The mean repulsion in the lowest ⁵S° level of Ar¹⁴⁺, from bounds on energies

Ar¹⁴⁺ has four electrons around a clamped point nucleus of charge Z = 18. In the continuum, H = Σᵢ(pᵢ²/2 − 18/rᵢ) + Σᵢ<ⱼ 1/rᵢⱼ hartree. The sector ⁵S° has spin 2, L = 0 and odd parity, with multiplets at E₁ ≤ E₂ ≤ …. Enclose the mean of A = Σᵢ<ⱼ 1/rᵢⱼ in the exact state at E₁.

Bounds are rounded outwards (lower ones down, upper ones up), with the last percentage rounded down. Widths and that percentage come from the printed numbers.

Let E(s) be the lowest ⁵S° level of H + sA. Using the exact state as a trial function for it gives E(s) ≤ E₁ + s⟨A⟩. So an upper bound on E₁ and a lower bound on E(s) confine ⟨A⟩, from below if s > 0 and from above if s < 0. With 320 Gaussians exp(−Σ aᵢⱼ rᵢ·rⱼ) times u·(v × w), with u, v and w linear in the rᵢ, projected on ⁵S°, E₁ ≤ −263.265764. That state has ⟨A⟩ = 19.408, which isn't a bound. A separate calculation gives E₁ ≥ −263.267 and E₂ ≥ −245.247.

The free step is s = −1, where the sector begins with 1s2p³ at −283.5. It gives ⟨A⟩ ≤ 20.235. For comparison, unscreened orbitals (1s2p³) have, in Slater integrals, 3F⁰(1s,2p) − G¹(1s,2p) + 3F⁰(2p,2p) − 3F²(2p,2p)/5 = (59/81 − 112/2187 + 279/512 − 27/512)Z ≈ 1.1694Z = 21.049.

Smaller steps need Temple's inequality, and so a lower bound ρ on the second level of H + sA. For s > 0, A ≥ 0 lets ρ stay at −245.247. For s < 0, H + sA = (1 − |s|)H + |s|(H − A), so ρ = −245.247(1 − |s|) − 283.5|s| will do. We reoptimize the Gaussians for each s, and use the form of the inequality that weights the residual by inverse kinetic energy, in ball arithmetic. The sixth column is the width of E(s)'s enclosure divided by the size of s.
s | ρ | E(s) ≤ | E(s) ≥ | ⟨A⟩ | width per step | seconds
−0.3 | −256.723 | −269.163346 | −269.164046 | ≤ 19.661 | 0.0023 | 320
−0.1 | −249.073 | −265.214968 | −265.215539 | ≤ 19.4978 | 0.0057 | 310
−0.03 | −246.395 | −263.848770 | −263.849306 | ≤ 19.4514 | 0.018 | 280
0.03 | −245.247 | −262.684267 | −262.684824 | ≥ 19.3646 | 0.019 | 280
0.1 | −245.247 | −261.333317 | −261.333936 | ≥ 19.3182 | 0.0062 | 310
0.3 | −245.247 | −257.519000 | −257.519915 | ≥ 19.152 | 0.0031 | 310

The best steps are 0.03 and −0.03, so 19.3646 ≤ ⟨A⟩ ≤ 19.4514, a width of 0.45% of 19.408. At s = 0 the same inequality gives E₁ ≥ −263.266293, a width of only 5.3×10⁻⁴. The upper bounds at s = 0 and ±0.3 bend as −0.84s², so a step costs about 0.84|s| + 5.3×10⁻⁴/|s|. That is least at |s| = 0.025, where the two sides add up to 0.084, against the actual 0.087.

With −263.266293 ≤ E₁ ≤ −263.265764, the virial theorem 2E₁ = ⟨A⟩ − 18⟨Σ1/rᵢ⟩ puts ⟨Σ1/rᵢ⟩ in [30.3275, 30.3325], against 31.50 without repulsion. By Jensen's inequality the mean distance between two electrons is at least 6/19.4514 ≥ 0.308, and the trial state's is 0.382. The unscreened 21.049 is at least 8.2% too high.